Lowest energy at 5 flux quanta per cell in a square lattice with plane group p4mm

A spinless charge in the infinite plane has H = (−i∇ − A)² + V, with

V = −0.3 C₁ + 0.1 C₂ + 0.2 C₃
C₁ = cos x + cos y
C₂ = cos 2x + cos 2y
C₃ = cos 2x cos 2y

Lengths are in units of a/2π and energies of (2πħ/a)²/2m, for a square of side a. Reciprocal vectors G = (h, j) have integer entries, and |G|² = h² + j². The field B = curl A is uniform, and B times the cell's area is 2π × 5. Bound the bottom E₀ of the spectrum.

Bounds are rounded outwards (lower ones down, upper ones up) unless marked ≈, and the factors exp(−X/2) and √(1 − exp(−X)) below are rounded up. Percentages come from the printed numbers.

The cell's area is 4π², so B ≈ 0.795775, and without V the Landau levels are (2n + 1)B. Term by term V ≥ −(0.3×2 + 0.1×2 + 0.2×1) = −1, and subdividing the cell proves V ≥ v = −0.538. Hence E₀ ≥ B + v ≥ 0.257. By the diamagnetic inequality, E₀ is also at least its value with no field, which plane waves put above −0.085. To mix the two, let K = (−i∇ − A)² ≥ B and write H = 0.9K + (0.1K + V). The bracket is at least the bottom of −0.1∇² + V, which plane waves put above −0.308. So E₀ ≥ 0.9B − 0.308 ≥ 0.408, better than either.

Let P project on the lowest Landau level. It turns a wave exp(iG·r) into exp(−X/2) times a unitary, with X = |G|²/2B. These are the waves of V and V²:

wave | G² | sum of coefficients' sizes ≤ | X | exp(−X/2) ≤
C₁ | 1 | 2 | 0.6283 | 0.731
C₂ | 4 | 2 | 2.513 | 0.285
C₃ | 8 | 1 | 5.0265 | 0.082
C₄ = cos x cos y | 2 | 1 | 1.257 | 0.534
C₅ = cos 2x cos y + cos x cos 2y | 5 | 2 | 3.142 | 0.208
C₆ = cos 3x + cos 3y | 9 | 2 | 5.65 | 0.060
C₇ = cos 3x cos 2y + cos 2x cos 3y | 13 | 2 | 8.17 | 0.017
C₈ = cos 4x + cos 4y | 16 | 2 | 10.1 | 0.007
C₉ = cos 4x cos 2y + cos 2x cos 4y | 20 | 2 | 12.6 | 0.002
C₁₀ = cos 4x cos 4y | 32 | 1 | 20.1 | 0.001

So ‖PVP‖ ≤ 0.6×0.731 + 0.2×0.285 + 0.2×0.082 = 0.512. Each wave leaks out of the level with amplitude √(1 − exp(−X)), so the squared coupling to higher levels is at most (0.6×0.684 + 0.2×0.959 + 0.2×0.997)² ≤ 0.643. It's also at most ‖PV²P‖, and
V² = 0.11 − 0.03 C₁ + 0.065 C₂ + 0.02 C₃ + 0.18 C₄ − 0.12 C₅ − 0.03 C₆ − 0.06 C₇ + 0.015 C₈ + 0.02 C₉ + 0.01 C₁₀
makes that at most 0.11 + 0.06×0.731 + 0.13×0.285 + 0.02×0.082 + 0.18×0.534 + 0.24×0.208 + 0.06×0.06 + 0.12×0.017 + 0.03×0.007 + 0.04×0.002 + 0.01×0.001 ≤ 0.345. The two blocks of H are at least B − 0.512 ≥ 0.2837 and 3B + v ≥ 1.8493. The 2×2 matrix with that diagonal and squared coupling 0.345 gives E₀ ≥ 0.087, which is no improvement. From above, the level's Gaussian state damps each wave by exp(−X). Centred at (0, 0)π, where C₁ ≈ 2.00, C₂ ≈ 2.00 and C₃ ≈ 1.00, it gives E₀ ≤ 0.494.

The unitaries for (1, 0) and (0, 1) commute up to exp(±2πi × 1/5), so they reduce to 5×5 clock and shift matrices, times phases exp(iθ₁) and exp(iθ₂). Now let P keep N levels. At each θ, Ritz's method gives an upper bound. Any E < (2N + 1)B + v is a lower one if no eigenvalue falls below it on subtracting [PV²P − (PVP)²]/[(2N + 1)B + v − E] (Schur). The best state's energy is stationary in θ, so a grid of half-spacing δ misses it by at most ½Σ|V(G)|(|h| + |j|)²δ² ≈ 2.30δ², an allowance that the lower bounds include.

N | (2N + 1)B + v | E₀ ≥ | E₀ ≤ | width/(B − E₀) | allowance for θ | time
1 | 1.85 | 0.464 | 0.492 | 8.8% | 0.00031 | 2.2 s
2 | 3.44 | 0.4753 | 0.4800 | 1.5% | 0.00031 | 2.2 s
4 | 6.62 | 0.4774 | 0.4795 | 0.66% | 0.00031 | 2.8 s
8 | 12.99 | 0.47791 | 0.47834 | 0.14% | 0.00031 | 7.8 s
20 | 32.09 | 0.47792 | 0.47825 | 0.10% | 0.00031 | 25 s

So 0.47792 ≤ E₀ ≤ 0.47825, and the lattice lowers the energy by between 0.31752 and 0.31786. The lowest level's upper bound alone finds 96% of the proved 0.31752. At other fields:

flux quanta | B | E₀ | B − E₀
0 | 0 | [−0.085, −0.084] | [0.084, 0.085]
3 | 0.4775 | [0.218, 0.220] | [0.257, 0.260]
5 | 0.795775 | [0.47792, 0.47825] | [0.31752, 0.31786]
10 | 1.5915 | [1.223, 1.225] | [0.366, 0.369]